Quantum Max Cut on a graph with 7 vertices and 13 edges

On 7 qubits, hᵢⱼ = (1 − SWAPᵢⱼ)/2 projects on a singlet. Bound the top eigenvalue λ of Σ hᵢⱼ over the 13 edges 1–2, 1–6, 2–3, 2–6, 3–4, 3–5, 3–7, 4–5, 4–6, 4–7, 5–6, 5–7, 6–7.

Bounds are rounded outwards (lower ones down, upper ones up). Percentages come from the printed bounds, and the share of λ that the matching achieves is rounded down.

Any state's score bounds λ from below. A maximum cut, {1,3,6,7} | {2,4,5}, misses 1–6, 3–7, 4–5, 6–7, and scores 9/2 as a product state. Singlets on the matching 1–6, 3–7, 4–5 leave 1/4 on the other edges, and score 3 + 10/4 = 5.5.

From above, a star of d edges has Σh ≤ (d+1)/2, so the positive parts of 2⟨h⟩ − 1 form a fractional matching. Its dual, yᵢ + yⱼ ≥ 1 with y = 1/2 on every vertex, gives λ ≤ (13 + 3.5)/2 = 8.25.

Squares of Hermitian operators are nonnegative, and expand by h² = h and {hᵢⱼ, hᵢₖ} = (hᵢⱼ + hᵢₖ − hⱼₖ)/2. Images are under the 6 symmetries generated by (5 7) and (4 5).
  (3 − 2h₂₃ − (h₃₄ + h₃₅ + h₃₇))² = 9 − 5h₂₃ − 3(h₃₄ + h₃₅ + h₃₇) − (h₂₄ + h₂₅ + h₂₇) − 0.5(h₄₅ + h₄₇ + h₅₇), weight 13
  (7 − 3h₃₄ − 4(h₄₅ + h₄₆ + h₄₇))² = 49 − 15h₃₄ − 18(h₄₅ + h₄₆ + h₄₇) − 6(h₃₅ + h₃₆ + h₃₇) − 8(h₅₆ + h₅₇ + h₆₇), weight 1, 3 images
  (3 − 2(h₄₆ + h₅₆ + h₆₇))² = 9 − 4(h₄₆ + h₅₆ + h₆₇) − 2(h₄₅ + h₄₇ + h₅₇), weight 8
  (3 − 2(h₁₂ + h₁₆ + h₂₆))² = 9 − 6(h₁₂ + h₁₆ + h₂₆), weight 11
The weighted sum is ≥ 0, with constant 13×9 + 3×49 + 8×9 + 11×9 = 435. Dropping non-edges, each coefficient of −h should reach 66:
  1–2: 11×6 = 66
  1–6: 11×6 = 66
  2–3: 13×5 = 65, short by 1
  2–6: 11×6 = 66
  3–4, 3–5, 3–7: 13×3 + 15 + 2×6 = 66
  4–5, 4–7, 5–7: 13×0.5 + 2×18 + 8 + 8×2 = 66.5
  4–6, 5–6, 6–7: 18 + 2×8 + 8×4 = 66
Since h ≤ 1, λ ≤ (435 + 1)/66 < 6.6061.

Diagonalization certifies 6.08870 ≤ λ ≤ 6.08871. Measured from the lower end, the stars are 35% off and these squares 8.5%. At level k of a hierarchy, a semidefinite program finds the best sum of squares of degree-k polynomials in Paulis or swaps:
  Pauli level 1 (11 moments): λ ≤ 7.6227, 25% off
  swap level 1 (42 moments): λ ≤ 6.2931, 3.4% off
  Pauli level 2 (42 moments): λ ≤ 6.1704, 1.3% off
  swap level 2 (67 moments, 0.3 s): λ ≤ 6.08871, <0.001% off

Uncertified ⟨h⟩ at swap level 1 (in brackets, one of several top eigenstates, symmetrized), for one edge of each symmetry class: 0.58 (0.36) on 1–2, 0.42 (0.36) on 1–6, 0.70 (0.79) on 2–3, 0.46 (0.64) on 2–6, 0.45 (0.38) on 3–4, 0.46 (0.50) on 4–5, 0.48 (0.43) on 4–6. The relaxation puts 7.689 on the 21 pairs within {1…7}, where a total spin ≥ 1/2 allows (7 − 1)(7 + 3)/8 = 7.5. That constraint alone gives 6.2542, closing 19% of the gap. Summed before rounding, the relaxation puts 4.137 on 3–4, 3–5, 3–7, 4–5, 4–6, 4–7, 5–6, 5–7, 6–7, whose top eigenvalue is ≈ 4.000. That constraint alone gives 6.2461, closing 23% of the gap.

Total spin 7/2 scores 0. For each lower total spin S, the top eigenvalue, and its bound from swap level 1 with ⟨hS²⟩ = S(S+1)⟨h⟩ imposed:
  S = 5/2, irrep [6,1], dimension 7 − 1 = 6: x/2 ≈ 3.279, where x⁴ − 16x³ + 89x² − 200x + 147 = 0; bound 3.279
  S = 3/2, irrep [5,2], dimension 21 − 7 = 14: 5.512; bound 5.512
  S = 1/2, irrep [4,3], dimension 35 − 21 = 14: x/2 ≈ 6.089, where x³ − 29x² + 274x − 842 = 0; bound 6.208
Only S = 1/2 has a bound reaching λ.

By the printed squares alone, the matching achieves 5.5/6.6061 ≥ 83.2% of λ.